A moment bootstrap for the t–J model on the chain of edge-sharing hexagons at n = 3/8

Spin-½ electrons move on an infinite one-dimensional lattice with sites A, B, C and D in each cell, and the operators c are projected so that no site is doubly occupied. Each cell's bonds, with the far end's cell offset in brackets, are of two types:
  α (legs): A–B, C–D, B–A(1), D–C(1), with t = 1, J = 1
  β (rungs): A–C, with t = 0.5, J = 0.25
Coordination numbers are 3 for A and C, and 2 for B and D.

  H = Σ_bonds [−t T_ij + J(S_i·S_j − (1/4) n_i n_j)],

with T_ij = Σ_σ (c†_iσ c_jσ + h.c.), n_i = n_i↑ + n_i↓ and S_i the spin at i. There are n = 3/8 electrons per site, or 3/2 per cell, and e is the ground-state energy per site. Which families of operators raise the lower bound on e most?

Bounds on e are rounded outwards (lower ones down, upper ones up). Gaps and percentages come from the rounded bounds.

For any operators O_a, the matrix ⟨O_a† O_b⟩ is positive semidefinite. The expectation values (moments) of a ground state averaged over the symmetries of H obey this. So the least energy of all symmetric moments that do, and that have the given density, is a lower bound, which a sum of squares certifies. Sites are named by position, so B1 is site B of cell 1. The equations of motion
  [c↑(A1), H] = −[c↑(B0) + c↑(B1)] − 0.5 c↑(C1) − 0.25 [n(B0) + n(B1)] c↑(A1) + 0.5([S(B0) + S(B1)]·σ c(A1))↑ + 0.5 n(A1) [c↑(B0) + c↑(B1)] − (S(A1)·σ [c(B0) + c(B1)])↑ − 0.0625 n(C1) c↑(A1) + 0.125(S(C1)·σ c(A1))↑ + 0.25 n(A1) c↑(C1) − 0.5(S(A1)·σ c(C1))↑,
  [c↑(B0), H] = −[c↑(A0) + c↑(A1)] − 0.25 [n(A0) + n(A1)] c↑(B0) + 0.5([S(A0) + S(A1)]·σ c(B0))↑ + 0.5 n(B0) [c↑(A0) + c↑(A1)] − (S(B0)·σ [c(A0) + c(A1)])↑
suggest which O to try, with σ the Pauli matrices.

Positive density matrices on single bonds, kept throughout, give e ≥ −0.8496. At that optimum the amplitudes g = ⟨c†_i↑ c_j↑⟩ around site A have Σg² = 2 × 0.186² + 0.211² ≈ 0.114, within Pauli's limit ⟨n↑⟩(1 − ⟨n↑⟩) = 0.211 × 0.789 ≈ 0.166. Operators are taken from windows: those of radius 0 to 5, counted in bonds, around the sites A0 C0 hold 2, 6, 10, 14, 18 and 22 sites. Taking as O every c_i and c†_i in the largest window gives −0.7665. That optimum has Σg² = 2 × 0.164² + 0.108² ≈ 0.065. The site is empty, spin up or spin down with probabilities 0.600, 0.200 and 0.200, and Cauchy–Schwarz limits Σg² to 0.600 × 0.200 ≈ 0.120. With windows of radius 0, 1, 2, 3 and 5 this bound is −0.8496, −0.8194, −0.7762, −0.7731 and −0.7665.

Upper bounds come from trial states. Uncorrelated sites, filled at random, have energy about −0.0374. A Fermi sea with one fixed spin direction on each site (a net spin of 0.19 per site) gives e ≤ −0.6018. Matrix-product states of bond dimension 16, 40 and 100 give e ≤ −0.6360, −0.6488 and −0.6526. A gap is the distance from a lower bound to −0.6526, relative to the energy −0.0374 + 0.6526 = 0.6152 gained over the uncorrelated sites.

Each round now tries every remaining family and keeps the best. One-site operators fill the window of radius 4, and the others that of radius 3, which has 15 bonds. Here a pair i, j is a bond; l is two bonds from i; ñ_i = n_i − 2/3. Adjoints and all spin components are included. The 5-site ρ is the density matrix of the sites A0 B0 C0 D0 A1. A ground state also has ⟨[H, O]⟩ = 0, which is tried for number-conserving O of low degree whose equation needs no new moments. Trials above a size limit were skipped. Each entry is the rise of the rounded lower bound, in percent of the distance 0.1139 from −0.7665 to the upper bound, and 0 stands for anything under 0.05.
family | new moments at first | round 1 | round 2 | round 3 | round 4
{n_i, S_i, c†_i c_j} | 186 | 34.0 | 7.6 | 1.3 | 0.1
c_i c_j | 44 | 0 | 0 | 0 | 0
ñ_i c_j | 138 | 15.3 | 10.6 | 2.8 | not tried
S_i c_j | 204 | 59.3 | kept | kept | kept
S_i S_j | 63 | 0 | 0 | 0 | 0
c†_i c_l | 165 | 0 | 0 | 0 | 0
c_i c_l | 96 | 0 | 0 | 0 | 0
ñ_i c_l | 245 | 2.3 | 0.5 | 0.9 | not tried
S_i c_l | 387 | 6.4 | 9.0 | 7.1 | kept
5-site ρ | 486 | 35.9 | 10.7 | kept | kept
⟨[H, O]⟩ = 0 | 0 | no equations | no equations | no equations | 0
Most of what {n_i, S_i, c†_i c_j} offered in round 1 is also supplied by S_i c_j. Most of what 5-site ρ offered in round 1 is also supplied by S_i c_j.

In the ladder each row adds to those above it. The last columns are some uncertified means at one optimum. Sums and limits use their unrounded values.
added | moments | largest matrix | seconds for this solve alone | lower bound | gap | T_ij on α | S_i·S_j on α | n_i n_j on α | T_ij on β | S_i·S_j on β | Σg² | its Cauchy–Schwarz limit
bonds only | 8 | 2 | <0.1 | −0.8496 | 32% | 0.744 | 0.000 | 0.000 | 0.843 | 0.000 | 0.114 | 0.122
c_i | 36 | 22 | <0.1 | −0.7665 | 19% | 0.654 | −0.035 | 0.047 | 0.430 | −0.138 | 0.065 | 0.120
S_i c_j | 240 | 52 | 0.2 | −0.6990 | 7.5% | 0.597 | −0.036 | 0.075 | 0.330 | −0.049 | 0.051 | 0.119
5-site ρ | 689 | 52 | 0.9 | −0.6868 | 5.6% | 0.602 | −0.028 | 0.061 | 0.293 | −0.038 | 0.051 | 0.119
S_i c_l | 1302 | 96 | 4 | −0.6787 | 4.2% | 0.585 | −0.034 | 0.068 | 0.305 | −0.029 | 0.049 | 0.119
{n_i, S_i, c†_i c_j} | 1438 | 96 | 4 | −0.6786 | 4.2% | 0.585 | −0.034 | 0.067 | 0.306 | −0.029 | 0.049 | 0.119

From the bound −0.6786 after round 4, leaving out c_i costs 0.0278; S_i c_j costs 0.0161; S_i c_l costs 0.0067; 5-site ρ costs 0.0053; {n_i, S_i, c†_i c_j} costs 0.0001.

The gap 0.0260 of the best bound splits among the terms of H by the difference of their uncertified means:
term | coefficient per site | mean in the bound | in the best trial state | part of the gap
T_ij on α bonds | −1 | 0.5851 | 0.5565 | 0.0286
S_i·S_j on α bonds | 1 | −0.0343 | −0.0391 | −0.0048
n_i n_j on α bonds | −0.25 | 0.0668 | 0.0769 | −0.0025
T_ij on β bonds | −0.125 | 0.3060 | 0.2805 | 0.0032
S_i·S_j on β bonds | 0.0625 | −0.0291 | −0.0099 | 0.0012
n_i n_j on β bonds | −1/64 | 0.1531 | 0.1361 | 0.0003

Result: −0.6786 ≤ e ≤ −0.6526, a gap of 4.2%. The best mean-field energy found, −0.6018, is too high by 0.0508 to 0.0768.